When does the tail 1/r⁴ − 1/r⁶ outside a hard core first bind in the s wave? Pointwise and averaged bounds

Take H = −∇² − g v(r) (ħ = 1, mass ½) in the continuum in three dimensions, with v(r) = 1/r⁴ − 1/r⁶ outside a hard core at r = 1, where the wavefunction vanishes. Bound states with ℓ = 0 appear at g = g₁, g₂, …. Write the radial function at zero energy as f/r, and bound g₁ by iterating from f₀ = 1 − 1/r. Compare the start 1 − 1/r⁴, and the case of ℓ = 1.

Bounds are rounded outwards (lower ones down, upper ones up), and Temple's parameter ρ is rounded down. Errors and gaps come from the printed numbers.

Let h = Gf be the bounded solution of −h″ = v f with h(1) = 0. G has a positive kernel and eigenvalues 1/gⱼ, so g₁ lies between the extremes of f/Gf for any positive f (Collatz–Wielandt). Put fₙ₊₁ = Gfₙ.

v f₀ = 1/r⁴ − 1/r⁵ − 1/r⁶ + 1/r⁷
f₁ = 1/15 − 1/(6r²) + 1/(12r³) + 1/(20r⁴) − 1/(30r⁵)
f₀/f₁ has an interior minimum just above 12.89 at r ≈ 3.0, and has its maximum, from the slopes, 1/(1/20) = 20 at r = 1.
v f₁ = 1/(15r⁴) − 7/(30r⁶) + 1/(12r⁷) + 13/(60r⁸) − 7/(60r⁹) − 1/(20r¹⁰) + 1/(30r¹¹)
f₂ = 47/9450 − 1/(90r²) + 7/(600r⁴) − 1/(360r⁵) − 13/(2520r⁶) + 1/(480r⁷) + 1/(1440r⁸) − 1/(2700r⁹)
f₁/f₂ has an interior minimum just above 13.35 at r ≈ 4.3, and has its maximum, from the slopes, (1/20)/(181/50400) = 2520/181 ≈ 13.923 at r = 1.
v f₂ = 47/(9450r⁴) − 76/(4725r⁶) + 41/(1800r⁸) − 1/(360r⁹) − 53/(3150r¹⁰) + 7/(1440r¹¹) + 59/(10080r¹²) − 53/(21600r¹³) − 1/(1440r¹⁴) + 1/(2700r¹⁵)
f₃ = 119983/324324000 − 47/(56700r²) + 19/(23625r⁴) − 41/(75600r⁶) + 1/(20160r⁷) + 53/(226800r⁸) − 7/(129600r⁹) − 59/(1108800r¹⁰) + 53/(2851200r¹¹) + 1/(224640r¹²) − 1/(491400r¹³)
f₂/f₃ has its minimum (47/9450)/(119983/324324000) = 1613040/119983 ≈ 13.444 at r = ∞, and has its maximum, from the slopes, (181/50400)/(343723/1297296000) = 4658940/343723 ≈ 13.554 at r = 1. Then f₄ is found in the same way, but not written out.

G is symmetric, so aᵢ₊ⱼ = ∫₁^∞ v fᵢ fⱼ dr depends only on i + j, and each aₖ/aₖ₊₁ is a Rayleigh quotient above g₁.
a₀ = 1/3 − 1/2 + 1/3 − 1/7 = 1/42 ≈ 0.02380952
a₁ = 1/45 − 1/60 − 7/150 + 19/360 + 2/105 − 1/24 + 1/135 + 1/120 − 1/330 = 731/415800 ≈ 0.001758057, a₀/a₁ = 9900/731 ≈ 13.54309
a₂ = 503/3861000 ≈ 0.0001302771, a₁/a₂ = 47515/3521 ≈ 13.49475
a₃ ≈ 9.659156×10⁻⁶, a₂/a₃ ≈ 13.48742
a₄ ≈ 7.162319×10⁻⁷, a₃/a₄ ≈ 13.48607

Temple's inequality needs a number ρ ≤ g₂. Here Tr G = ∫₁^∞ r v (1 − 1/r) dr = 7/60 ≈ 0.11667, so g₁ ≤ a₁/a₂ ≤ 13.5 gives g₂ ≥ 1/(7/60 − 1/13.5) ≥ 23.4. With ρ = 23.4, g₁ ≥ (ρaₖ₊₁ − aₖ)/(ρaₖ₊₂ − aₖ₊₁) if the numerator is positive, and k = 0 gives about 0.0173290/0.00129043. The row for fₙ gives the extremes of fₙ₋₁/fₙ, and then Temple's lower and Rayleigh's upper bound from the unrounded moments up to a₂ₙ, each pair with its relative gap.

iterate | least ratio | greatest | gap/g₁ | Temple | Rayleigh | gap/g₁
f₁ | 12.89 | 20.0 | 53% | 13.428 | 13.4948 | 0.50%
f₂ | 13.35 | 13.93 | 4.3% | 13.4842 | 13.48608 | 0.014%
f₃ | 13.443 | 13.555 | 0.83% | 13.485651 | 13.485735 | 0.00062%
f₄ | 13.473 | 13.500 | 0.20% | 13.4857133 | 13.48571754 | 0.000031%

A validated node count gives 13.48571661 < g₁ < 13.48571662, and g₂ ≈ 58.81. Measured from the middle of that interval, the last step divided the least ratio's error by 3.4 and Rayleigh's by 20. Knowing g₂ ≥ 58.8 would raise Temple's bound at f₂ to 13.485671, and cut its error from 0.011% to 0.00034%.

Starting instead from f₀ = 1 − 1/r⁴:
v f₀ = 1/r⁴ − 1/r⁶ − 1/r⁸ + 1/r¹⁰
f₁ = 269/2520 − 1/(6r²) + 1/(20r⁴) + 1/(42r⁶) − 1/(72r⁸)
f₀/f₁ has its minimum 1/(269/2520) = 2520/269 ≈ 9.3680 at r = ∞, and has its maximum, from the slopes, 4/(32/315) = 315/8 = 39.375 at r = 1. Indeed f₀ − (2520/269)f₁ = 5z²(1 − z²)(84 + 5z² − 7z⁴)/269 ≥ 0, with z = 1/r.
v f₁ = 269/(2520r⁴) − 689/(2520r⁶) + 13/(60r⁸) − 11/(420r¹⁰) − 19/(504r¹²) + 1/(72r¹⁴)
f₂ = 187279/21621600 − 269/(15120r²) + 689/(50400r⁴) − 13/(2520r⁶) + 11/(30240r⁸) + 19/(55440r¹⁰) − 1/(11232r¹²)
f₁/f₂ has its minimum (269/2520)/(187279/21621600) = 2308020/187279 ≈ 12.324 at r = ∞, and has its maximum, from the slopes, (32/315)/(4448/675675) = 2145/139 ≈ 15.432 at r = 1.
a₀ = 1/3 − 1/5 − 2/7 + 2/9 + 1/11 − 1/13 = 3776/45045 ≈ 0.08382728
a₁ = 1381376/241215975 ≈ 0.005726719, a₀/a₁ = 315945/21584 ≈ 14.63793
a₂ ≈ 0.0004175597, a₁/a₂ = 384465/28033 ≈ 13.71473
So a₁/a₂ gives g₁ ≤ 13.72, an error of 1.7% instead of 0.067%, and f₁/f₂ lies between 12.3 and 15.5, a gap of 24% instead of 4.3%.

For ℓ = 1, the radial function is f/r², −h″ + 2h′/r = v f with h(1) = 0, and aᵢ₊ⱼ = ∫₁^∞ v fᵢ fⱼ dr/r². From f₀ = 1 − 1/r:
v f₀ = 1/r⁴ − 1/r⁵ − 1/r⁶ + 1/r⁷
f₁ = 17/504 − 1/(10r²) + 1/(18r³) + 1/(28r⁴) − 1/(40r⁵)
f₀/f₁ has an interior minimum just above 26.3 at r ≈ 4.0, and has its maximum, from the slopes, 1/(13/840) = 840/13 ≈ 64.615 at r = 1.
v f₁ = 17/(504r⁴) − 337/(2520r⁶) + 1/(18r⁷) + 19/(140r⁸) − 29/(360r⁹) − 1/(28r¹⁰) + 1/(40r¹¹)
f₂ = 13667/11642400 − 17/(5040r²) + 337/(70560r⁴) − 1/(720r⁵) − 19/(7560r⁶) + 29/(25200r⁷) + 1/(2464r⁸) − 1/(4320r⁹)
f₁/f₂ has an interior minimum just above 28.7 at r ≈ 24, and has its maximum, from the slopes, (13/840)/(1733/3880800) = 60060/1733 ≈ 34.657 at r = 1.
a₀ = 1/5 − 1/3 + 1/4 − 1/9 = 1/180 ≈ 0.005555556
a₁ = 31459/181621440 ≈ 0.0001732119, a₀/a₁ = 1009008/31459 ≈ 32.07375
a₂ ≈ 5.5288927×10⁻⁶, a₁/a₂ ≈ 31.32850
a₃ ≈ 1.7760678×10⁻⁷, a₂/a₃ ≈ 31.12996
a₄ ≈ 5.7163374×10⁻⁹, a₃/a₄ ≈ 31.07003
Tr G² = 1753/1455300 ≈ 0.0012046 and g₁ ≤ a₁/a₂ ≤ 31.33 allow ρ = 73.3. Temple's quotient at f₂ is about (7.48968×10⁻⁶)/(2.41401×10⁻⁷), so the moments give 31.025 ≤ g₁ ≤ 31.071, while f₁/f₂ lies between 28.7 and 34.7. These gaps are 0.15% and 19% of the node count's g₁ ≈ 31.04.